19 + 10 unequal charges on the sphere S³ with the Coulomb repulsion 1/r

29 classical particles lie on the unit sphere in ℝ⁴: 19 of kind A with charge q = 1 and 10 of kind B with charge q = 3. A pair at chord distance r has the energy qq′ times 1/r. Enclose the lowest total energy E₀.

Bounds are rounded outwards (lower ones down, upper ones up). Unless stated otherwise, gaps come from the printed bounds.

With t = x·y = 1 − r²/2, two unit charges have f(t) = 1/(2 − 2t)^(1/2). The zonal polynomials of S³ are P₁ = t, P₂ = (4t² − 1)/3, P₃ = 2t³ − t, P₄ = (16t⁴ − 12t² + 1)/5, … By the addition theorem, Σ_ij z_i z_j P_k(t_ij) ≥ 0 for any weights z.

First take z = q. Then any h = Σ c_k P_k ≤ f with c₁, c₂, … ≥ 0 gives E₀ ≥ [2401c₀ − 109h(1)]/2, as Σq = 49 and Σq² = 109. That is the Delsarte–Yudin problem for M = 2401/109 ≈ 22.028 equal particles. If their low multipoles vanished, a particle's partners would have Σ t^j = M⟨t^j⟩ − 1, with the uniform average ⟨t^j⟩, that is −1, 4.5069, −1, 1.7534, −1, 0.7209, … The best h of degree m touches f at the nodes t of their Gauss or Radau rule, with weights w, and proves 54.5 Σ w f. The table uses the unrounded t and w.
m | t (w) | f(t) | lower bound
1 | −0.048 (21.03) | 0.6909 | 791.7
2 | −1 (3.98), 0.175 (17.04) | 0.5000, 0.7785 | 831.7
3 | −0.550 (9.59), 0.374 (11.44) | 0.5679, 0.8939 | 853.95
4 | −1 (1.19), −0.385 (10.27), 0.433 (9.57) | 0.5000, 0.6009, 0.9391 | 858.41
5 | −0.871 (2.24), −0.321 (9.66), 0.445 (9.12) | 0.5169, 0.6152, 0.9492 | 859.00

A single h touches f at the same t for all pairs, whatever their charges. Instead give pairs of the kinds a and b their own h_ab = c_ab + Σ G_k[a, b] P_k ≤ f. If the matrices G_k are positive semidefinite, each multipole term T_k = ½ Σ_ij q_i q_j G_k[a_i, a_j] P_k(t_ij) is nonnegative, and E is a constant plus Σ_pairs qq′(f − h_ab) + Σ T_k. A certificate of degree 4, checked in interval arithmetic, is
h_AA = 0.80299 + 0.5391 P₁ + 0.3718 P₂ + 0.2321 P₃ + 0.0964 P₄
h_AB = 0.7983 + 0.5045 P₁ + 0.3174 P₂ + 0.1633 P₃ + 0.052 P₄
h_BB = 0.78975 + 0.4722 P₁ + 0.271 P₂ + 0.1168 P₃ + 0.0281 P₄
The G_k pass an exact positivity test, with determinants 4.3×10⁻⁵, 1.5×10⁻⁵, 0.00044, 4.8×10⁻⁶. The constant is qq′c_ab for each pair, less ½q² Σ_k G_k[a, a] for each particle:
E₀ ≥ 171 × 0.80299 + 570 × 0.7983 + 405 × 0.78975 − 9.5 × 1.2394 − 45 × 0.8881 = 860.45224.

Semidefinite programs give the best certificates. The middle columns are the dual optimum's nearest shell with at least 0.05 partners, as t (partners), and are uncertified.
degree | A around A | A around B | B around B | lower bound | seconds
1 | 0.004 (18) | −0.038 (19) | −0.082 (9) | 791.9 | 0.09
2 | 0.255 (15.24) | 0.189 (14.78) | 0.118 (7.61) | 832.2 | 0.1
4 | 0.597 (7.43) | 0.454 (8.1) | 0.304 (5.09) | 860.51 | 0.2
5 | 0.665 (5.13) | 0.476 (8.03) | 0.295 (4.96) | 862.32 | 0.3
6 | 0.665 (4.69) | 0.492 (7.88) | 0.298 (4.74) | 862.683 | 0.3
10 | 0.66 (4.4) | 0.501 (7.9) | 0.32 (4.17) | 862.958 | 0.6
18 | 0.661 (4.39) | 0.501 (7.91) | 0.32 (4.16) | 862.958 | 1.0

The best of 800 numerical descents has its nearest pairs in these ranges (up to four in a row).
pairs | t (partners) | energy of all such pairs
A around A | 0.75 to 0.52 (4.53), 0.42 to 0.41 (0.32), 0.28 to −0.28 (7.47), −0.38 to −0.5 (2.21) | 134.744
A around B | 0.59 to 0.4 (7.2), 0.25 to 0.22 (0.3), 0.04 to −0.92 (11.5) | 439.342
B around B | 0.42 to 0.23 (4), 0.14 (0.2), 0.08 (0.4), −0.2 (0.4) | 289.352
So 862.958 ≤ E₀ ≤ 863.438. Relative to the correlation energy (the 109.3 saved over random positions), the gap is 4.1% with a single h of degree 5, and with matrices 65% at degree 1, 29% at 2, 2.7% at 4, 1.0% at 5, 0.69% at 6, 0.44% at 10 and 0.44% at 18.

From unrounded values, the last gap comes from f − h on AB pairs (20%), T₅ (16%), T₆ (13%), f − h on BB pairs (13%) and other terms, each no larger (38% in all). In the degree-18 certificate, the top eigenvectors of G₁, G₂, …, times the charges, weight a B 2.73, 2.38, 1.89, 1.27, 0.51, −0.42, −1.66 times as much as an A, against the charge ratio 3.